Two electrons in a plane in a cavity of radius 1: a lower bound from the local energy, built term by term

Electrons 1 and 2 move in the xy plane around a fixed centre. Their distances from it are a and b, and from each other u, and ∇ acts on the coordinates of both. A hard wall confines them to a ≤ 1 and b ≤ 1. E is the ground-state energy. In atomic units
  H = −∇²/2 + V, with V = 1/u.
A large variational calculation gives E ≈ 8.10493 (computed). The task is to prove a lower bound without a basis set.

The configurations are |a − b| ≤ u ≤ a + b, with a ≤ 1 and b ≤ 1. The cosines of the triangle's angles at 1, 2 and the centre are c₁ = (a² + u² − b²)/(2au), c₂ = (b² + u² − a²)/(2bu) and c = (a² + b² − u²)/(2ab). The lowest state is unique and has no nodes, so it is a function of a, b and u that is symmetric in a and b. With Δ = ∇²,
  |∇a|² = 1, |∇b|² = 1, |∇u|² = 2, ∇a·∇b = 0, ∇a·∇u = c₁, ∇b·∇u = c₂, Δa = 1/a, Δb = 1/b, Δu = 2/u.

The local energy of φ = exp(−S) is
  W = Hφ/φ = V + ΔS/2 − |∇S|²/2.
For any state ψ of this form, integration by parts gives ⟨ψ|H − W|ψ⟩ = ∫|∇ψ − ψ∇φ/φ|²/2 ≥ 0, so E ≥ inf W (Barta's inequality). Here S must be finite inside the region. It may have cusps, but no kink across a surface, which would add a delta function to W. W is concave in the coefficients of S, so optimizing them is a convex problem with one constraint for each configuration, and only a few constraints are active. Adding a multiple of f to S changes W at the rate Δf/2 − ∇S·∇f. It can raise the best bound by at most its coefficient times the sum of these rates, weighted by the active constraints' Lagrange multipliers. Limits are for ε → 0⁺. Where W diverges, the constraint is that its leading coefficient is not negative, and the rates are those of that coefficient. The rates use the printed coefficients. Multipliers and optimized values are only computed. The multipliers add up to 1, apart from those where W diverges, and negligible ones are left out. “Proved” means that W ≥ the bound, with its denominators cleared, was verified rigorously for all configurations by Bernstein subdivision. Proved bounds are rounded down, and the gaps and their percentages come from the bounds and E as printed.

Start with S = αu + β(ln(1 − a²) + ln(1 − b²)), for which
  W = (α + 1)/u − α² − 2β/(1 − a²) + 2αβac₁/(1 − a²) − 2(β² + β)a²/(1 − a²)² − 2β/(1 − b²) + 2αβbc₂/(1 − b²) − 2(β² + β)b²/(1 − b²)².
With β = −1 and α = −0.06, E ≥ 5.9 is proved, which leaves a gap of 2.2 to the computed E.
At the optimum, the active constraints are:
  (1) a = 0.35, b = 0.35, u = 0.7 (in line on opposite sides of the centre): multiplier 1
  (2) a = 1 − ε, b = 1 − ε, u = ε (electrons 1 and 2 together, both at the wall): ε²W → −β² − β, multiplier 4
Constraint (1) lies on a = b, u = 2b, where
  W = (α + 1)/(2b) − 4β/(1 − b²) − 4βb²/(1 − b²)² − (α − 2βb/(1 − b²))².

Each new term comes from a scan of simple ones, with constants sized from the variational wave function. Every candidate in turn is added, with all the coefficients roughly optimized, and one is picked by how much of the gap it closes, with a penalty for a long Δf. The other candidates shown are sampled afterwards, favouring those that gain, but leaving out any that beat it or nearly tie. Pairs of the candidates shown are tried too, though some may be skipped. A pair is kept only if it looks clearly better than those tried that include the term picked and have no tiny coefficient. The search also tries dropping a term that it added earlier, or changing any constant in it. These tries are reported only when they are adopted.

Round 1. About 140 candidates are tried for a term γf, including these:
  f = ln(2 + u), Δf = 2/(u(2 + u)) − 2/(2 + u)².
  f = ln(1 + a² + b²), Δf = 8/(1 + a² + b²) − 4a²/(1 + a² + b²)² − 4b²/(1 + a² + b²)².
  f = ln(0.5 + a²) + ln(0.5 + b²), Δf = 4/(0.5 + a²) − 4a²/(0.5 + a²)² + 4/(0.5 + b²) − 4b²/(0.5 + b²)².
One more from the sample is left out, because its weighted sum of rates is unreliable.
With all the coefficients optimized again:
  f | rates at (1), (2) | weighted sum | best γ | bound
  ln(2 + u) | −0.15, 0 | −0.15 | −6.4 | 6.85
  ln(1 + a² + b²) | 2.1, 0 | 2.1 | 0.70 | 7.12
  ln(0.5 + a²) + ln(0.5 + b²) | 3.5, 0 | 3.5 | 0.30 | 6.84
Keep ln(1 + a² + b²), so that S = αu + β(ln(1 − a²) + ln(1 − b²)) + γ ln(1 + a² + b²).
With γ = 0.7, β = −1 and α = −0.4, E ≥ 7.12 is proved, which leaves a gap of 0.98.
At the optimum, the active constraints are:
  (1) a = 0.514, b = 0.514, u = 0.647 (78° apart as seen from the centre): multiplier 1
  (2) a = 1 − ε, b = 1 − ε, u = ε (electrons 1 and 2 together, both at the wall): ε²W → −β² − β, multiplier 2.9
Constraint (1) lies on a = b, where
  W = −α²(4b² − u²)/(4b²) + (α + 1)/u + 4γ/(1 + 2b²) − 4γb²/(1 + 2b²)² − 4β/(1 − b²) − 4βb²/(1 − b²)² − (0.5αu/b + 2γb/(1 + 2b²) − 2βb/(1 − b²))².

Round 2. About 140 candidates are tried for a term δf, including these:
  f = ab/(2 + a + b + u), Δf = a/(b(2 + a + b + u)) + b/(a(2 + a + b + u)) − a(3 + 2c₂)/(2 + a + b + u)² − 2ab/(u(2 + a + b + u)²) − b(3 + 2c₁)/(2 + a + b + u)² + 4ab(2 + c₁ + c₂)/(2 + a + b + u)³. It makes εW → δ/12 at a = 0.5 + ε, b = ε, u = 0.5, so δ ≥ 0.
  f = abu, Δf = 2ab/u + au/b + bu/a + 2ac₂ + 2bc₁. It makes εW → δ/8 at a = 0.5 + ε, b = ε, u = 0.5, so δ ≥ 0.
  f = a²u² + b²u², Δf = 8a² + 8b² + 8u² + 8auc₁ + 8buc₂.
  f = a⁴ + b⁴, Δf = 16a² + 16b².
  f = a²/(5 + a + b + u) + b²/(5 + a + b + u). It makes εW → −δ/288 at a = 0.5 + ε, b = ε, u = 0.5, so δ ≤ 0.
  f = ln(2 + a² + u²) + ln(2 + b² + u²), Δf = 12/(2 + a² + u²) − 4a²/(2 + a² + u²)² − 8u²/(2 + a² + u²)² − 8auc₁/(2 + a² + u²)² + 12/(2 + b² + u²) − 4b²/(2 + b² + u²)² − 8u²/(2 + b² + u²)² − 8buc₂/(2 + b² + u²)².
With all the coefficients optimized again:
  f | rates at (1), (2) | weighted sum | best δ | bound
  ab/(2 + a + b + u) | −0.24, 0 | −0.24 | no gain (meaning under about 1% of what is left to gain)
  abu | 0.22, 0 | 0.22 | 0.38 | 7.21
  a²u² + b²u² | 3.0, 0 | 3 | 0.067 | 7.31
  a⁴ + b⁴ | 2.5, 0 | 2.5 | 0.21 | 7.54
  a²/(5 + a + b + u) + b²/(5 + a + b + u) | 0.053, 0 | 0.053 | no gain
  ln(2 + a² + u²) + ln(2 + b² + u²) | 0.89, 0 | 0.89 | 0.31 | 7.38
Keep a⁴ + b⁴, so that S = αu + β(ln(1 − a²) + ln(1 − b²)) + γ ln(1 + a² + b²) + δ(a⁴ + b⁴).
With δ = 0.2, γ = 0.7, β = −0.984 and α = −0.48, E ≥ 7.52 is proved, which leaves a gap of 0.58.
At the optimum, the active constraints are:
  (1) a = 0.64, b = 0.02, u = 0.62 (in line on the same side of the centre): multiplier 0.72
  (2) a = 0.47, b = 0.47, u = 0.55 (72° apart as seen from the centre): multiplier 0.27
  (3) a = 0.93, b = 0.93, u = 0.26 (16° apart as seen from the centre): multiplier 0.01

Round 3. About 140 candidates are tried for a term ηf, including these:
  f = (a − b)²/(3 + a + b)³, Δf = 2(a − b)/(a(3 + a + b)³) − 2(a − b)/(b(3 + a + b)³) + 4/(3 + a + b)³ − 3(a − b)²/(a(3 + a + b)⁴) − 3(a − b)²/(b(3 + a + b)⁴) + 24(a − b)²/(3 + a + b)⁵. It makes εW → −34η/2401 at a = 0.5 + ε, b = ε, u = 0.5, so η ≤ 0.
  f = (a − b)²/(3 + a + b), Δf = 2(a − b)/(a(3 + a + b)) − 2(a − b)/(b(3 + a + b)) + 4/(3 + a + b) − (a − b)²/(a(3 + a + b)²) − (a − b)²/(b(3 + a + b)²) + 4(a − b)²/(3 + a + b)³. It makes εW → −15η/98 at a = 0.5 + ε, b = ε, u = 0.5, so η ≤ 0.
  f = a/(1 + a) + b/(1 + b), Δf = 1/(a(1 + a)) − 3/(1 + a)² + 2a/(1 + a)³ + 1/(b(1 + b)) − 3/(1 + b)² + 2b/(1 + b)³. It makes εW → η/2 at a = 0.5 + ε, b = ε, u = 0.5, so η ≥ 0.
  f = b²/(3 + a + u) + a²/(3 + b + u). It makes εW → −η/98 at a = 0.5 + ε, b = ε, u = 0.5, so η ≤ 0.
  f = ln(0.5 + a + b − u), Δf = 1/(a(0.5 + a + b − u)) + 1/(b(0.5 + a + b − u)) − 2/(u(0.5 + a + b − u)) − 2(2 − c₁ − c₂)/(0.5 + a + b − u)². It makes εW → η at a = 0.5 + ε, b = ε, u = 0.5, so η ≥ 0.
  f = ln(2 + u).
  f = ln(0.2 + (a − b)²), Δf = 2(a − b)/(a(0.2 + (a − b)²)) − 2(a − b)/(b(0.2 + (a − b)²)) + 4/(0.2 + (a − b)²) − 8(a − b)²/(0.2 + (a − b)²)². It makes εW → −10η/9 at a = 0.5 + ε, b = ε, u = 0.5, so η ≤ 0.
With all the coefficients optimized again:
  f | rates at (1), (2), (3) | weighted sum | best η | bound
  (a − b)²/(3 + a + b)³ | −0.76, 0.033, 0.017 | −0.54 | −0.37 | 7.55
  (a − b)²/(3 + a + b) | −9.0, 0.51, 0.41 | −6.3 | −0.033 | 7.55
  a/(1 + a) + b/(1 + b) | 22, −0.98, −7.8 | 15 | no gain
  b²/(3 + a + u) + a²/(3 + b + u) | −0.70, 0.27, −11 | −0.54 | −1.1 | 7.58
  ln(0.5 + a + b − u) | 36, −2.8, −14 | 25 | no gain
  ln(2 + u) | −0.28, 0.14, 0.12 | −0.16 | −3.2 | 7.89
  ln(0.2 + (a − b)²) | −57, 10, 10 | −38 | −0.0022 | 7.56
Keep ln(2 + u), so that S = αu + β(ln(1 − a²) + ln(1 − b²)) + γ ln(1 + a² + b²) + δ(a⁴ + b⁴) + η ln(2 + u).
With η = −3.2, δ = 0.18, γ = 0.6, β = −0.99 and α = 0.753, E ≥ 7.88 is proved, which leaves a gap of 0.22.
At the optimum, the active constraints are:
  (1) a = 0.42, b = 0.42, u = 0.35 (49° apart as seen from the centre): multiplier 0.51
  (2) a = 0.616, b = 0.285, u = 0.901 (in line on opposite sides of the centre): multiplier 0.41
  (3) a = 0.895, b = 0.341, u = 1.236 (in line on opposite sides of the centre): multiplier 0.08

Round 4. Try other constants in the term ln(1 + a² + b²), written as ln(k + a² + b²):
  k = 0.2: 7.690
  k = 0.5: 7.812
  k = 3: 7.942
  k = 5: 7.930
Keep k = 3, so that S = αu + β(ln(1 − a²) + ln(1 − b²)) + γ ln(3 + a² + b²) + δ(a⁴ + b⁴) + η ln(2 + u).
With η = −2.8, δ = 0.12, γ = 1.6, β = −0.995 and α = 0.6, E ≥ 7.936 is proved, which leaves a gap of 0.17.
At the optimum, the active constraints are:
  (1) a = 0.429, b = 0.425, u = 0.44 (62° apart as seen from the centre): multiplier 0.76994
  (2) a = 0.87, b = 0.49, u = 1.36 (in line on opposite sides of the centre): multiplier 0.14
  (3) a = 0.5, b = 0.5, u = 1 (in line on opposite sides of the centre): multiplier 0.09
  (4) a = 0.95, b = 0.95, u = 0.1 (6° apart as seen from the centre): multiplier 0.00006

Round 5. About 140 candidates are tried for a term ζf, including these:
  f = (b − u)³/(1 + a)² + (a − u)³/(1 + b)². It makes εW → ζ/6 at a = 0.5 + ε, b = ε, u = 0.5, so ζ ≥ 0.
  f = b(a − u)/(3 + a + u) + a(b − u)/(3 + b + u). It makes εW → 4ζ/49 at a = 0.5 + ε, b = ε, u = 0.5, so ζ ≥ 0.
  f = ln(0.2 + u²), Δf = 40/(1 + 5u²)².
  f = ln(0.2 + u), Δf = 2/(u(0.2 + u)) − 2/(0.2 + u)².
  f = b(a − u)/(1 + a + u) + a(b − u)/(1 + b + u). It makes εW → 2ζ/9 at a = 0.5 + ε, b = ε, u = 0.5, so ζ ≥ 0.
  f = u/(3 + a + b), Δf = 2/(u(3 + a + b)) − 2(c₁ + c₂)/(3 + a + b)² − u/(a(3 + a + b)²) − u/(b(3 + a + b)²) + 4u/(3 + a + b)³. It makes εW → −ζ/49 at a = 0.5 + ε, b = ε, u = 0.5, so ζ ≤ 0.
With all the coefficients optimized again:
  f | rates at (1), (2), (3), (4) | weighted sum | best ζ | bound
  (b − u)³/(1 + a)² + (a − u)³/(1 + b)² | −0.076, 3.7, 0.34, −22 | 0.49 | 0.028 | 7.950
  b(a − u)/(3 + a + u) + a(b − u)/(3 + b + u) | −0.62, 2.2, 0.013, −21 | −0.17 | no gain
  ln(0.2 + u²) | 4.2, −12, −4.5, 17 | 1.1 | 0.034 | 7.973
  ln(0.2 + u) | 0.43, −6.0, −2.4, 20 | −0.72 | −0.059 | 7.975
  b(a − u)/(1 + a + u) + a(b − u)/(1 + b + u) | −1.2, 3.2, −0.034, −39 | −0.48 | no gain
  u/(3 + a + b) | 0.43, −1.5, −0.54, 2.1 | 0.073 | no gain
Keep ln(0.2 + u), so that S = αu + β(ln(1 − a²) + ln(1 − b²)) + γ ln(3 + a² + b²) + δ(a⁴ + b⁴) + η ln(2 + u) + ζ ln(0.2 + u).
With ζ = −0.06, η = −2.4, δ = 0.14, γ = 1.61, β = −0.981 and α = 0.506, E ≥ 7.971 is proved, which leaves a gap of 0.13.
At the optimum, the active constraints are:
  (1) a = 0.45, b = 0.45, u = 0.9 (in line on opposite sides of the centre): multiplier 0.41
  (2) a = 0.42, b = 0.42, u = 0.41 (58° apart as seen from the centre): multiplier 0.38
  (3) a = 0.76, b = 0.4, u = 1.16 (in line on opposite sides of the centre): multiplier 0.17
  (4) a = 0.888, b = 0.888, u = 0.089 (6° apart as seen from the centre): multiplier 0.04

Round 6. About 130 candidates are tried for a term κf, including these:
  f = ab/(a + b + u), Δf = (a⁴ − 2a³b + a³u − 2ab³ + b⁴ + b³u)/(abu(a + b + u)²). It makes εW → κ/4 at a = 0.5 + ε, b = ε, u = 0.5, so κ ≥ 0.
  f = a/(1 + a) + b/(1 + b). It makes εW → κ/2 at a = 0.5 + ε, b = ε, u = 0.5, so κ ≥ 0.
  f = ln(0.3 + a² + u²) + ln(0.3 + b² + u²), Δf = 12/(0.3 + a² + u²) − 4a²/(0.3 + a² + u²)² − 8u²/(0.3 + a² + u²)² − 8auc₁/(0.3 + a² + u²)² + 12/(0.3 + b² + u²) − 4b²/(0.3 + b² + u²)² − 8u²/(0.3 + b² + u²)² − 8buc₂/(0.3 + b² + u²)².
  f = (a² − b²)²/(0.2 + u), Δf = 8a²/(0.2 + u) + 8b²/(0.2 + u) − 2(a² − b²)²/(u(0.2 + u)²) − 8ac₁(a² − b²)/(0.2 + u)² + 8bc₂(a² − b²)/(0.2 + u)² + 4(a² − b²)²/(0.2 + u)³.
  f = (b − u)²/(1 + a) + (a − u)²/(1 + b). It makes εW → −κ/3 at a = 0.5 + ε, b = ε, u = 0.5, so κ ≤ 0.
With all the coefficients optimized again:
  f | rates at (1), (2), (3), (4) | weighted sum | best κ | bound
  ab/(a + b + u) | −0.23, −0.50, −0.33, −7.1 | −0.62 | no gain
  a/(1 + a) + b/(1 + b) | −0.75, −0.67, −1.6, −5.2 | −1.0 | no gain
  ln(0.3 + a² + u²) + ln(0.3 + b² + u²) | −5.3, 8.4, −14, −21 | −2.2 | −0.014 | 7.983
  (a² − b²)²/(0.2 + u) | 1.5, 2.3, −0.97, 22 | 2.2 | 0.035 | 8.002
  (b − u)²/(1 + a) + (a − u)²/(1 + b) | −0.82, 2.8, −3.2, −29 | −0.98 | −0.0039 | 7.977
Keep (a² − b²)²/(0.2 + u), so that S = αu + β(ln(1 − a²) + ln(1 − b²)) + γ ln(3 + a² + b²) + δ(a⁴ + b⁴) + η ln(2 + u) + ζ ln(0.2 + u) + κ(a² − b²)²/(0.2 + u).
With κ = 0.04, ζ = −0.054, η = −2.5, δ = 0.1, γ = 1.6, β = −0.999 and α = 0.522, E ≥ 7.998 is proved, which leaves a gap of 0.11.
At the optimum, the active constraints are:
  (1) a = 0.4, b = 0.4, u = 0.39 (58° apart as seen from the centre): multiplier 0.5493
  (2) a = 0.756, b = 0.25, u = 1.006 (in line on opposite sides of the centre): multiplier 0.45
  (3) a = 0.978, b = 0.978, u = 0.004 (0° apart as seen from the centre): multiplier 0.0007

Round 7. About 120 candidates are tried for a term νf, including these:
  f = au/(a + b + u) + bu/(a + b + u), Δf = (2a³b − 2a³u + 4a²b² − 2a²bu + 2a²u² + 2ab³ − 2ab²u + au³ − 2b³u + 2b²u² + bu³)/(abu(a + b + u)²). It makes εW → ν/8 at a = 0.5 + ε, b = ε, u = 0.5, so ν ≥ 0.
  f = 1/(3 + a + u) + 1/(3 + b + u), Δf = −1/(a(3 + a + u)²) − 2/(u(3 + a + u)²) + 2(3 + 2c₁)/(3 + a + u)³ − 1/(b(3 + b + u)²) − 2/(u(3 + b + u)²) + 2(3 + 2c₂)/(3 + b + u)³. It makes εW → −2ν/49 at a = 0.5 + ε, b = ε, u = 0.5, so ν ≤ 0.
  f = a²/(2 + a + b + u) + b²/(2 + a + b + u). It makes εW → −ν/72 at a = 0.5 + ε, b = ε, u = 0.5, so ν ≤ 0.
  f = a²b², Δf = 4a² + 4b².
  f = ln(3 + a + b), Δf = 1/(a(3 + a + b)) + 1/(b(3 + a + b)) − 2/(3 + a + b)². It makes εW → ν/7 at a = 0.5 + ε, b = ε, u = 0.5, so ν ≥ 0.
  f = ln(0.5 + a² + b²), Δf = 8/(0.5 + a² + b²) − 4a²/(0.5 + a² + b²)² − 4b²/(0.5 + a² + b²)².
With all the coefficients optimized again:
  f | rates at (1), (2), (3) | weighted sum | best ν | bound
  au/(a + b + u) + bu/(a + b + u) | 0.58, −1.3, 250 | −0.091 | no gain
  1/(3 + a + u) + 1/(3 + b + u) | −0.22, 0.51, −26 | 0.090 | no gain
  a²/(2 + a + b + u) + b²/(2 + a + b + u) | 0.456, −0.544, −64.1 | −0.039 | −0.25 | 8.004
  a²b² | 0.37, 0.78, −170 | 0.44 | 0.071 | 8.024
  ln(3 + a + b) | 0.029, −0.50, −18 | −0.22 | no gain
  ln(0.5 + a² + b²) | 1.85, −3.03, −73.4 | −0.40 | −0.063 | 8.020
Keep a²b², so that S = αu + β(ln(1 − a²) + ln(1 − b²)) + γ ln(3 + a² + b²) + δ(a⁴ + b⁴) + η ln(2 + u) + ζ ln(0.2 + u) + κ(a² − b²)²/(0.2 + u) + νa²b².
With ν = 0.07, κ = 0.05, ζ = −0.056, η = −2.4, δ = 0.09, γ = 1.67, β = −0.991 and α = 0.48, E ≥ 8.021 is proved, which leaves a gap of 0.084.

In all, S = 0.48u − 0.991(ln(1 − a²) + ln(1 − b²)) + 1.67 ln(3 + a² + b²) + 0.09(a⁴ + b⁴) − 2.4 ln(2 + u) − 0.056 ln(0.2 + u) + 0.05(a² − b²)²/(0.2 + u) + 0.07a²b²
gives E ≥ 8.021. The gap is 3.8% of the first one. Optimized, all the terms give 8.024, and leaving out one that was added earlier would give:
  without ln(3 + a² + b²): 7.30
  without a⁴ + b⁴: 7.919
  without ln(2 + u): 7.83
  without ln(0.2 + u): 7.991
  without (a² − b²)²/(0.2 + u): 7.981